The best order of 6 unequal line charges in a linear harmonic trap

6 classical particles move on the x axis: 2 of kind A (charge q = 1, trap energy 0.5x²), 3 of kind B (charge q = 1, trap energy 2x²) and 1 of kind C (charge q = 3, trap energy 2x²). A pair at distance r adds −qq′ ln r. Find the order in the ground state, and enclose its energy E₀.

Bounds, including the cost of other orders, are rounded outwards (lower ones down, upper ones up), and the closest rival's energy down and its slack up. Percentages come from the printed bounds.

Clusters first. Write each trap energy as kx²/2. The k total 18, so Lagrange's identity bounds the trap energy below by Σ_pairs kk′r²/36, and each pair can be minimized alone.
pair | number | energy | best r | minimum
AA | 1 | (1/36)r² − ln r | 4.243 | −0.9452
AB | 6 | (1/9)r² − ln r | 2.121 | −0.2520
AC | 2 | (1/9)r² − 3 ln r | 3.674 | −2.4040
BB | 3 | (4/9)r² − ln r | 1.061 | 0.4411
BC | 3 | (4/9)r² − 3 ln r | 1.837 | −0.3246
So E₀ ≥ −6.92. The sum of a triple's three such pair energies has the minimum (certified as below) ABA −1.449 (×3), ACA −5.423 (×1), ABB 0.049 (×6), ABC −2.973 (×6), BBB 1.670 (×1), BBC 0.138 (×3). Each pair lies in 4 triples, and dividing the total by 4 gives E₀ ≥ −6.31. The 15 clusters of 4, divided by 6, give −5.46. The 6 clusters of 5, divided by 4, give −4.74.

In a fixed order each pair energy is convex in x′ − x, so it lies above its tangent at trial positions, a constant force qq′/r. The particles then decouple. With G the net force on one from the others, minimizing kx²/2 − Gx gives E ≥ E_trial − Σ (kx − G)²/(2k) for that whole order. Take AABBBC at −2.8, −1.8, −0.7, −0.2, 0.3, 1.7. For each later particle, a row gives the distance, the pair energy and the force on that particle.
A₁ | 1, 0, 1 | 2.1, −0.742, 0.476 | 2.6, −0.956, 0.385 | 3.1, −1.131, 0.323 | 4.5, −4.512, 0.667
A₂ | 1.1, −0.095, 0.909 | 1.6, −0.47, 0.625 | 2.1, −0.742, 0.476 | 3.5, −3.758, 0.857
B₃ | 0.5, 0.693, 2 | 1, 0, 1 | 2.4, −2.626, 1.25
B₄ | 0.5, 0.693, 2 | 1.9, −1.926, 1.579
B₅ | 1.4, −1.009, 2.143
particle | G | kx | slack
A₁ | −2.851 | −2.8 | 0.0013
A₂ | −1.867 | −1.8 | 0.0022
B₃ | −2.865 | −2.8 | 0.00053
B₄ | −0.569 | −0.8 | 0.0067
B₅ | 1.656 | 1.2 | 0.026
C₆ | 6.496 | 6.8 | 0.012
The rows' pair energies sum to −7.341 − 5.065 − 1.933 − 1.233 − 1.009, and the trap adds 12.560. The minimum for AABBBC is therefore in [−4.070, −4.021].

trial for AABBBC | lower | upper | gap/(Σ_pairs qq′)
equal spacing 0.9 from −2.85, matched to the equilibrium | −6.0 | −2.6 | 14%
equilibrium rounded to 0.1 | −4.070 | −4.021 | 0.20%
equilibrium rounded to 0.01 | −4.04227 | −4.04174 | 0.0021%
equilibrium rounded to 0.001 | −4.0418954 | −4.0418933 | 8.4×10⁻⁶%
Here Σ_pairs qq′ = 25. Measured from the final upper bound, the cluster bounds leave 12%, 9.1%, 5.7% and 2.8%.

The closest rival, ABBBCA, taken at −2.5, −1, −0.4, 0.1, 1.2, 2.9, has the unbalanced forces −0.023, 0.471, −0.435, −0.191, 0.212, −0.034, so it can't go below its energy less its slack, −3.294 − 0.063 = −3.357. Certifying all 30 orders (up to reflection) at their equilibria, in interval arithmetic, took 0.04 s. The table has the lowest 14 and the highest two.
rank | order | spacings | E, at least
1 | AABBBC | 1.00, 1.13, 0.53, 0.52, 1.32 | −4.0418947
2 | ABBBCA | 1.55, 0.53, 0.51, 1.14, 1.68 | −3.314
3 | ABABBC | 1.49, 0.40, 0.61, 0.52, 1.33 | −1.93
4 | ABBBAC | 1.54, 0.52, 0.50, 0.65, 1.14 | −1.84
5 | ABBABC | 1.54, 0.51, 0.46, 0.50, 1.31 | −1.38
6 | ABBCBA | 1.56, 0.53, 0.87, 0.78, 1.56 | −0.83
7 | ACBBAB | 1.67, 1.14, 0.51, 0.67, 0.36 | −0.15
8 | AABBCB | 1.00, 1.15, 0.53, 0.95, 0.71 | −0.06
9 | AACBBB | 0.95, 1.39, 0.98, 0.50, 0.53 | −0.03
10 | ACBABB | 1.66, 1.14, 0.54, 0.41, 0.50 | 0.89
11 | ACABBB | 1.64, 1.06, 0.54, 0.48, 0.52 | 0.96
12 | AABCBB | 0.98, 1.16, 0.84, 0.79, 0.52 | 1.10
13 | BABBAC | 0.36, 0.67, 0.50, 0.66, 1.14 | 1.35
14 | BAABBC | 0.33, 0.54, 0.62, 0.52, 1.33 | 1.36
29 | BACABB | 0.32, 0.95, 0.93, 0.39, 0.49 | 7.24
30 | BBAACB | 0.48, 0.37, 0.52, 0.95, 0.67 | 7.44
The first equilibrium's energy is at most −4.0418946. So −4.0418947 ≤ E₀ ≤ −4.0418946, and the ground state is AABBBC. Any inequivalent order costs at least 0.72 more, about 2.9% of Σ_pairs qq′.